Model of an ion on its first red and second blue sidebands with a Stark term: which of two sectors lies lower

A doublet (σz = ±1, σ₊ = σ₋† = |↑⟩⟨↓|) couples to an untruncated oscillator a. In units of a's quantum,
H = a†a + 0.25σz − 0.1σz a†a + 0.4(aσ₊ + a†σ₋) + 0.6(a†²σ₊ + a²σ₋).
E₁ is the lowest energy among the states that H connects to |0,↓⟩ (no quanta), and E₂ the same for |1,↑⟩. Enclose E₂ − E₁.

Bounds are rounded outwards (lower ones down, upper ones up), and pivots are rounded down. Gaps come from the printed numbers.

First sector. aσ₊ annihilates |0,↓⟩, and a†²σ₊ and a†σ₋ alternately generate |0,↓⟩, |2,↑⟩, |3,↓⟩, |5,↑⟩, |6,↓⟩, …. In this chain d(n) = ⟨n|H|n⟩ and β(n) = ⟨n−1|H|n⟩², counting sites from 0.
|3j,↓⟩: d(2j) = 3j − 0.25 + 0.1(3j) = 3.3j − 0.25, β(2j) = 0.16(3j).
|3j+2,↑⟩: d(2j+1) = (3j+2) + 0.25 − 0.1(3j+2) = 2.7j + 2.05, β(2j+1) = 0.36(3j+2)(3j+1).
Thus d = −0.25, 2.05, 3.05, 4.75, 6.35, 7.45, 9.65, 10.15, … and β = 0, 0.72, 0.48, 7.2, 0.96, 20.16, 1.44, 39.6, ….

Second sector. a²σ₋ annihilates |1,↑⟩, and a†σ₋ and a†²σ₊ alternately generate |1,↑⟩, |2,↓⟩, |4,↑⟩, |5,↓⟩, |7,↑⟩, ….
|3j+1,↑⟩: d(2j) = (3j+1) + 0.25 − 0.1(3j+1) = 2.7j + 1.15, β(2j) = 0.36(3j+1)(3j).
|3j+2,↓⟩: d(2j+1) = (3j+2) − 0.25 + 0.1(3j+2) = 3.3j + 1.95, β(2j+1) = 0.16(3j+2).
Thus d = 1.15, 1.95, 3.85, 5.25, 6.55, 8.55, 9.25, 11.85, … and β = 0, 0.32, 4.32, 0.8, 15.12, 1.28, 32.4, 1.76, ….

In the first sector, ψ = (20, −7, 2, −1) has Σψ² = 454 and Σdψ² = −100 + 100.45 + 12.2 + 4.75 = 17.4, and the links subtract 2(140√0.72 + 14√0.48 + 2√7.2) ≥ 267.71, so ⟨H⟩ ≤ (17.4 − 267.71)/454 ≤ −0.551. For any weight q > 0, a link can lower the energy by at most qψ(n)² + (β/q)ψ(n−1)², by a completed square. So H ≥ diag R, with R(n) = d(n) − q(n) − β(n+1)/q(n+1) and q(0) = 0. In the second sector, q(2j) = 0.8(3j+1) and q(2j+1) = 0.5(3j+2) give, for n ≥ 1,
R(2j) = 2.7j + 1.15 − 0.8(3j+1) − 0.32 = 0.3j + 0.03,
R(2j+1) = 3.3j + 1.95 − 0.5(3j+2) − 0.45(3j+3) = 0.45j − 0.4.
Beyond site 4, R(n) ≥ R(5) = 0.5 ≥ x = 0.262, so there the pivots of H − x, eliminated inwards by p(n) = d(n) − x − β(n+1)/p(n+1), are at least q(n). From q(5) = 4, rounding down:
p(4): 6.288 − 1.28/4 → 5.968
p(3): 4.988 − 15.12/5.968 → 2.454
p(2): 3.588 − 0.8/2.454 → 3.262
p(1): 1.688 − 4.32/3.262 → 0.363
p(0): 0.888 − 0.32/0.363 → 0.006
All are positive, so E₂ ≥ 0.262 > −0.551 ≥ E₁.

Conversely, for E₂, ψ = (32, −50, 32, −11, 7) has Σψ² = 4718 and Σdψ² = 1177.6 + 4875 + 3942.4 + 635.25 + 320.95 = 10951.2, and the links subtract 2(1600√0.32 + 1600√4.32 + 352√0.8 + 77√15.12) ≥ 9689.7, so ⟨H⟩ ≤ (10951.2 − 9689.7)/4718 ≤ 0.268. For E₁, q(2j) = 0.5(3j) and q(2j+1) = 0.8(3j+2) give
R(2j) = 3.3j − 0.25 − 0.5(3j) − 0.45(3j+1) = 0.45j − 0.7,
R(2j+1) = 2.7j + 2.05 − 0.8(3j+2) − 0.32 = 0.3j + 0.13.
Beyond site 3, R(n) ≥ R(4) = 0.2 ≥ x = −0.554, and from q(4) = 3:
p(3): 5.304 − 0.96/3 → 4.984
p(2): 3.604 − 7.2/4.984 → 2.159
p(1): 2.604 − 0.48/2.159 → 2.381
p(0): 0.304 − 0.72/2.381 → 0.001
Hence 0.813 ≤ E₂ − E₁ ≤ 0.268 + 0.554 = 0.822.

With more digits, and the two gaps' sum relative to the splitting of about 0.816:
last site kept | E₁ | E₂ | both gaps/splitting | decided | time
1 | [−0.564, −0.529] | [0.05, 0.86] | 1.0 | yes | 7 ms
2 | [−0.558, −0.542] | [0.05, 0.34] | 0.38 | yes | 7 ms
4 | [−0.55231, −0.55195] | [0.2637, 0.2673] | 0.0049 | yes | 7 ms
5 | [−0.552210, −0.552192] | [0.2639, 0.2657] | 0.0022 | yes | 7 ms
7 | [−0.55220393, −0.55220371] | [0.264232, 0.264273] | 5.1e-5 | yes | 8 ms
So 0.816435 ≤ E₂ − E₁ ≤ 0.816477 from the last row, against 1.4 without the coupling. The last row's upper states have ⟨a†a⟩ ≈ 0.272 and ⟨σz⟩ ≈ −0.772, against ⟨a†a⟩ ≈ 2.36 and ⟨σz⟩ ≈ −0.115 (uncertified).

With the couplings scaled by λ:
λ | E₂ − E₁
0.25 | [1.39, 1.40]
0.5 | [1.33, 1.34]
0.75 | [1.13, 1.14]
1 | [0.816, 0.817]
1.25 | [0.412, 0.413]
1.5 | [0.00493, 0.00494]